Onsager's bound for 45 ions in an anisotropic harmonic trap

45 classical point ions move in three dimensions: 25 of kind A (charge q = 1) and 20 of kind B (charge q = 13). A pair at distance r has the energy qq′/r, and the trap gives each particle q(x² + 2y² + 16z²)/2. Enclose the lowest energy E₀.

Bounds are rounded outwards (lower ones down, upper ones up), and the balanced spring constants down. Gaps come from the printed bounds.

Onsager's idea is to smear each charge over a ball of radius a. By Newton's theorem that can only lower the repulsions, and it adds the self-energy 3q²/(5a). The result is a charged fluid, whose energy is convex in its density, so it can't lie below the fluid's equilibrium.

The fluid. A uniform ellipsoid with charge Q = 285 cancels the trap if its semi-axes have the product 3Q/19 = 45 and its depolarizing factors are 1/19, 2/19 and 16/19. The semi-axes X, Y, Z = 9.41478, 5.81712, 0.82167 balance spring constants of 0.99999, 1.99999, 15.99987, just below the true ones, which keeps the bound valid. Its energy is 0.9Q² R_F(X², Y², Z²) = 73102.5 × 0.195459 ≈ 14289, with Carlson's elliptic integral.

Smearing also raises a particle's trap energy by (19/10)qa². The two costs are least at a³ = (3/19)q, when the ball has the fluid's density, and then total 0.9q²/a. The table uses the unrounded a.
kind | a | cost each | cost in all
A | 0.5405 | 1.66515 | 42
B | 1.2709 | 119.68109 | 2394
Subtracting 2436 gives E₀ ≥ 11853.

The best of 300 numerical descents gives 11853 ≤ E₀ ≤ 12017. Smearing adds 85.45 to each of its second moments Σqx², which the table compares with the fluid's.
axis | fluid's edge | farthest particle | fluid's moment | crystal's | smeared crystal's
x | 9.41 | 8.49 | 5052 | 4704 | 4789
y | 5.82 | 5.10 | 1929 | 1654 | 1739
z | 0.82 | 0.00 | 38.48 | 0 | 85.45

Overlapping balls account for under 0.1% of the gap (uncertified, from unrounded values): 9 AA pairs within 1.08, the closest at 0.91 (under 0.1%); 1 AB pair within 1.81, the closest at 1.78 (under 0.1%) and 20 BB pairs within 2.54, the closest at 2.31 (under 0.1%). The rest is the smeared crystal's energy above the fluid's. Relative to the correlation energy, 2272, by which the crystal undercuts the 14289 of the fluid, the gap is 7.2%. Other shapes, each at its best size, do no better:
smearing | lower bound | gap
hollow spheres | 11731 | 13%
Gaussian clouds | 11770 | 11%
balls of one radius, 1.236 | 11808 | 9.2%

By the virial theorem the trap holds a third of E₀, so in any ground state its energy is between 3951 and 4006.